Stretching zero-point energy of 2,2-dichloro-1,1,1-trifluoroethane

Consider the 7 bonds of 2,2-dichloro-1,1,1-trifluoroethane (SMILES FC(F)(F)C(Cl)Cl), leaving out all other motion: 1 and 2 are C–Cl (1.782 Å, a = 1.71 Å⁻¹); 3 is C–C (1.540 Å, a = 1.8 Å⁻¹); 4 and 5 are C–F (1.338 Å, a = 2.11 Å⁻¹); 6 is C–F (1.330 Å, a = 2.11 Å⁻¹); 7 is C–H (1.096 Å, a = 1.96 Å⁻¹). With Δrᵢ a bond's extension and aᵢ its Morse parameter, let xᵢ = aᵢΔrᵢ ∈ ℝ, pᵢ = −i∂/∂xᵢ and yᵢ = 1 − exp(−xᵢ). Wilson's kinetic matrix and B3LYP/def2-SVP force constants, rounded and without couplings under 0.4%, give symmetric matrices g and f. In cm⁻¹, H = p·gp + y·fy, with

p·gp = 5.52(p₁² + p₂²) + 9.1p₃² + 10.2(p₄² + p₅² + p₆²) + 69.7p₇² − 3.1(p₁p₂ + p₃p₇) − 3(p₁p₃ + p₂p₃) − 2.9(p₁p₇ + p₂p₇) − 3.6(p₃p₄ + p₃p₅) − 4.1p₃p₆ − 3.8p₄p₅ − 4(p₄p₆ + p₅p₆),
y·fy = 28500(y₁² + y₂²) + 33800y₃² + 36500(y₄² + y₅²) + 37900y₆² + 35700y₇² + 8400y₁y₂ + 3300(y₁y₃ + y₂y₃) + 490(y₁y₄ + y₂y₅) + 600(y₁y₅ + y₂y₄) + 400(y₁y₆ + y₂y₆) + 1000(y₁y₇ + y₂y₇) + 4700(y₃y₄ + y₃y₅ + y₃y₆) + 430y₃y₇ + 9500(y₄y₅ + y₄y₆ + y₅y₆).

Bound its lowest eigenvalue E. All claims are about this model, not about experiment.

Bounds, including any figure marked "at least", are rounded outwards (lower ones down, upper ones up); within lower bounds, ε and d·η/2 are rounded up. The percentages below come from the printed numbers.

Uncoupled, each bond would be a Morse oscillator with energy √(gᵢᵢfᵢᵢ) − gᵢᵢ/4, in all 2·395.256 + 552.324 + 2·607.614 + 619.206 + 1560.006 = 4737.276. Since |2gᵢⱼpᵢpⱼ| ≤ ε(gᵢᵢpᵢ² + gⱼⱼpⱼ²) for ε = |gᵢⱼ|/√(gᵢᵢgⱼⱼ), and likewise for f, paying for the cross terms leaves the shares (0.433, 0.433, −0.073, 0.429, 0.429, 0.393, 0.79) of the gᵢᵢ and (0.757, 0.757, 0.685, 0.656, 0.656, 0.664, 0.961) of the fᵢᵢ. With a share that is negative, this way of separating the bonds gives no useful bound.

Completing a square with any vector field F(x) gives p·gp ≥ div F − F·g⁻¹F. Take F = N(y − η) for a matrix N with diagonal d, so that div F = Σdᵢ(1 − yᵢ), and put η = f⁻¹d/2. What remains is a quadratic form, and

E ≥ tr N − d·η/2 whenever f − Nᵀg⁻¹N ⪰ 0.

For N = diag(247.9, 247.9, 257.6, 435.8, 435.8, 430.4, 1454.6) that matrix has the pivots 14800, 14700, 22200, 12400, 11200, 9700, 0.604, and E ≥ 3510 − 18.80. The choice N = √(gf) makes the matrix vanish. Its trace is half the sum of the harmonic frequencies 620.4, 829.0, 904.3, 1239.2, 1239.6, 1271.1, 3154.8, which before their rounding is at least 4629.16. It has d = (379.18, 379.18, 524.06, 586.70, 586.70, 596.81, 1576.54) and η = (0.00503, 0.00503, 0.00587, 0.00603, 0.00603, 0.00595, 0.0219), whose unrounded values give d·η/2 ≤ 26.03.

From above, take the product of exp(−bᵢ(1 − mᵢ)xᵢ + bᵢyᵢ), with b = (71.85, 71.85, 60.94, 59.82, 59.82, 60.96, 22.63) and means ⟨y⟩ = m = (0.00527, 0.00527, 0.00625, 0.00626, 0.00626, 0.00619, 0.0219). Its energy is 2356.77 (kinetic) + 2356.94 (variances) + 26.83 (m·fm). Ritz's method multiplies it by polynomials in y. Each distance below is to the best opposite bound, 4603.13 or 4603.65, relative to the anharmonic correction 26.03.

method | bound | distance | time
N diagonal | ≥ 3491.20 | 4270% | 60 ms
N on bonds that meet (31 entries) | ≥ 4584.9 | 72% | 70 ms
N full (49 entries) | ≥ 4603.13 | 2.0% | 40 ms
degree 0 (1 function) | ≤ 4740.6 | 528% | 60 ms
degree 2 (36 functions) | ≤ 4620.8 | 68% | 60 ms
degree 4 (330 functions) | ≤ 4606.0 | 11% | 70 ms
degree 6 (1716 functions) | ≤ 4603.95 | 3.2% | 100 ms
degree 8 (6435 functions) | ≤ 4603.65 | 2.0% | 400 ms

So 4603.13 ≤ E ≤ 4603.65 for 2,2-dichloro-1,1,1-trifluoroethane, and the uncoupled value is too high by at least 130.

Forcing some entries of N to zero, and maximizing its trace again, shows what the 5 kinds of pair with the largest |NᵢⱼNⱼᵢ| are worth; the loss is the fall in the lower bound. Couplings are relative to the geometric mean of the diagonal, and the correlation of the y's is the Ritz state's.

pairs | bonds | in g | in f | correlation | loss
(3,6) | C–C, C–F | −0.213 | 0.066 | −0.141 | 100
(3,4) (3,5) | C–C, C–F | −0.187 | 0.067 | −0.128 | 130
(1,3) (2,3) | C–Cl, C–C | −0.212 | 0.053 | −0.137 | 130
(4,6) (5,6) | C–F, C–F | −0.196 | 0.128 | −0.158 | 98
(1,2) | C–Cl, C–Cl | −0.281 | 0.147 | −0.226 | 66

For other masses, recalculate the full N, and the Ritz value at degree 8 with b and m adapted to the new g. A deuteron on bond 7 makes g₇₇ = 37.6 and 4188.79 ≤ E ≤ 4189.32.

Gaps and ratios use the printed bounds unless stated. Intermediate decimals and uncertified values are each rounded from full precision. The final lower bound is that of the full N, kept to eight decimals.